Ground state of 6 particles with the inverse-cube repulsion 1/r³ on a spherical cap

6 identical classical particles lie on the part z ≥ −1/2 of the sphere ρ² + z² = 1 (ρ is the distance from the z axis). Each of the 15 pairs adds v = 1/r³, with r the straight-line distance. Enclose the lowest energy E₀ over all configurations.

Bounds, including the cost of any other n, are rounded outwards (lower ones down, upper ones up). Gaps come from the printed bounds.

The tangent in r² at r = 1.55 gives v ≥ 0.67134 − 0.16767r² (rounded outwards). All points lie in a ball of squared radius 1, so Σ_pairs r² ≤ 36, and E₀ ≥ 4.033. A regular 6-gon at ρ = 1 has the distances 1, 1.732, 2. Unrounded, they give v = 1.00, 0.192, 0.125, so E₀ ≤ 7.53.

The best of 600 numerical descents (point group C3v), with its particles grouped by place on the meridian, and with distances and energies from the unrounded positions:
particles | ρ | z | azimuths φ (°) | nearest r | Σv within
3 | 0.808 | 0.589 | 0 120 240 | 1.374 | 1.093393
3 | 0.866 | −0.5 | 60 180 300 | 1.374 | 0.888889
Pairs between rows add 2.687899. The total, verified and rounded up, gives E₀ ≤ 4.67019.

Let K(x, x′) = Σ_m K_m(s, s′) cos m(φ − φ′), s being the place on the meridian. If each K_m is a positive semidefinite form in a few functions of s, then Σ_ij K, with i = j included, is a sum of squares. Subtracting it and sharing the one-body terms among the pairs gives E₀ ≥ 15 min [v − 2K(x, x′) + W(x) + W(x′)] with W = −K(x, x)/5. With functions adapted to the trial configuration above, a semidefinite program picks K at sampled positions, and the minimum is then bounded rigorously on small cells that cover all positions. Its dual, the relaxed optimum, is a pair distribution that no configuration need have. The table gives its (uncertified) particle count and mean z in zones cut midway between the rows above. Gaps are relative to 6a|v′(a)| = 7.00, with a = 1.37 the median nearest distance.
functions for m = 0, 1, … | relaxed optimum | lower bound | gap | seconds
3 1 | 2.02 at 0.74, 3.98 at −0.43 | 4.021 | 9.3% | 4.0
3 2 1 | 2.2 at 0.69, 3.8 at −0.41 | 4.5890 | 1.2% | 4.0
5 3 2 1 1 | 3 at 0.59, 3 at −0.5 | 4.66904 | 0.016% | 5.6
6 5 4 3 2 2 | 3 at 0.59, 3 at −0.5 | 4.66990 | 0.0041% | 5.4

Most of the best kernel's gap of 0.00029 is lost in passing from sampled positions to whole cells.

The number n of particles with z > cos(23π/48) ≈ 0.065 is 3 in the trial and 3 in the best kernel's relaxed optimum. Once n is fixed, pairs with two, one or no particles there can have separate minima. For n = 3 a new kernel gives 3 × 0.32640046 + 9 × 0.3087134 + 3 × 0.30410615 ≥ 4.66994. One more kernel is made for n = 0 to 2 together and one for n = 4 to 6 together (19 s in all), and each n takes the best bound from any kernel, the earlier ones included:
n | E, at least
0 | 4.81633
1 | 4.80418
2 | 4.74291
3 | 4.66994
4 | 4.85951
5 | 5.12056
6 | 5.13787
Every ground state thus has n = 3, and any other n costs at least 0.072 more. In all, 4.66994 ≤ E₀ ≤ 4.67019, a gap of 0.0036% against the tangent's 9.1%.